Is (t, t, K⁻) bound?

With rounded mass ratios and Coulomb forces alone, (t, t, K⁻) has masses 5.7, 5.7 and 1 and charges 1, 1 and −1. In the 3D continuum (ħ = 1),
H = 5p₁²/57 + 5p₂²/57 + p₃²/2 + 1/r₁₂ − 1/r₁₃ − 1/r₂₃.
E is the bottom of the spectrum at zero total momentum, with no exchange symmetry imposed.

Final and intermediate bounds are rounded outwards (lower ones down, upper ones up), with their coefficients rounded in the safe direction and the limit on ε down. Percentages come from the printed numbers.

1. The threshold. The atom 13 has reduced mass 57/67 and energy −57/134, so binding means E < −57/134 ≈ −0.42537.

2. One exponential. Any state's mean energy bounds E from above. Put r₁₂ = x + y, r₁₃ = x + z, r₂₃ = y + z, with volume r₁₂r₁₃r₂₃ dx dy dz. For the weight exp(−αx − βy − γz), let Π = αβγ. In units of 1/Π³, the overlap (the integral of 1) is 2(α + β + γ)(αβ + αγ + βγ) − 4Π, and the integral of 1/r₁₂ is 2α²β² + (α + β + γ)Π. By parts, ψ = e^(−F) has ⟨p²⟩ = ⟨∇²F⟩/2. Between two exponentials with exponents a, b and a′, b′ at a particle, its p² gives (a + b)(a′ + b′) − (ab′ + a′b)(1 − cos θ), with θ the angle there, and the integral of 1 − cos θ₁ is 4α²(β + γ). Take ψ = exp(−r₁₂/2 − 13r₂₃/2).
ψ² has (α, β, γ) = (1, 14, 13), Π = 182 and overlap 2·28·209 − 4·182 = 10976. 1/r₁₂ gives 2·14² + 5096 = 5488, 1/r₁₃ gives 2·13² + 5096 = 5434 and 1/r₂₃ gives 2·182² + 5096 = 71344.
Then p₁² gives (1/2)·5488 = 2744, p₂² gives (1/2)·5488 + (13/2)·71344 = 466480 and p₃² gives (13/2)·71344 = 463736. The kinetic energy is (5/57)·2744 + (5/57)·466480 + (1/2)·463736 = 273028 and the net attraction is −5488 + 5434 + 71344 = 71290.
Multiplying the exponents by λ gives ⟨H⟩ ≤ 24.875λ² − 6.49508λ. At λ ≈ 0.1306, E ≤ −6.49508²/(4·24.875) ≤ −0.42398. That is 0.33% above −57/134.

3. Two exponentials. Take ψ = φ + χ, with φ = exp(−r₁₂ − 10r₁₃ − 2r₂₃) and χ = exp(−r₁₂ − 2r₁₃ − 10r₂₃).
φ² has (α, β, γ) = (22, 6, 24), Π = 3168 and overlap 2·52·804 − 4·3168 = 70944. 1/r₁₂ gives 2·132² + 164736 = 199584, 1/r₁₃ gives 2·528² + 164736 = 722304 and 1/r₂₃ gives 2·144² + 164736 = 206208.
Then p₁² gives 199584 + 10·722304 = 7422624, p₂² gives 199584 + 2·206208 = 612000 and p₃² gives 10·722304 + 2·206208 = 7635456. The kinetic energy is (5/57)·7422624 + (5/57)·612000 + (1/2)·7635456 = 85927872/19 and the net attraction is −199584 + 722304 + 206208 = 728928.
φχ has (α, β, γ) = (14, 14, 24), Π = 4704 and overlap 2·52·868 − 4·4704 = 71456. 1/r₁₂ gives 2·196² + 244608 = 321440, 1/r₁₃ gives 2·336² + 244608 = 470400 and 1/r₂₃ gives 2·336² + 244608 = 470400. The three 1 − cos θ give 29792, 29792 and 64512.
Then p₁² gives 33·71456 − 12·29792 = 2000544, p₂² gives 33·71456 − 12·29792 = 2000544 and p₃² gives 144·71456 − 104·64512 = 3580416. The kinetic energy is (5/57)·2000544 + (5/57)·2000544 + (1/2)·3580416 = 40682432/19 and the net attraction is −321440 + 470400 + 470400 = 619360.
χ² mirrors φ², so φχ counts with the relative weight (33/49)³ ≈ 0.30545946. The sums are about 92770.91 for the norm, 5176563 for the kinetic energy and 918117.4 for the attraction.
Multiplying the exponents by λ gives ⟨H⟩ ≤ 55.7995λ² − 9.89660λ. At λ ≈ 0.08868, E ≤ −9.89660²/(4·55.7995) ≤ −0.43881.

Result: E ≤ −0.43881. The system is bound by at least 0.43881 − 57/134 ≥ 0.01343, or about 3.2% of the atom's binding energy, which step 2's state missed. A large basis gives −0.46184 (uncertified), so the proof finds about 37% of the binding.
Step 3's state has ⟨1/r₁₂⟩ ≤ 0.285, ⟨1/r₁₃⟩ ≈ 0.581 and ⟨1/r₂₃⟩ ≈ 0.581. So it stays below −57/134 while the coefficient of 1/r₁₂ is under 1 + 0.01343/0.285 ≥ 1.047. Its symmetry also makes ⟨H⟩ the same for the inverse masses 10/57 ± ε, whose threshold is −(1/2)/(67/57 − ε). Since 67/57 − (1/2)/0.43881 > 0.035, those bind for all ε ≤ 0.035.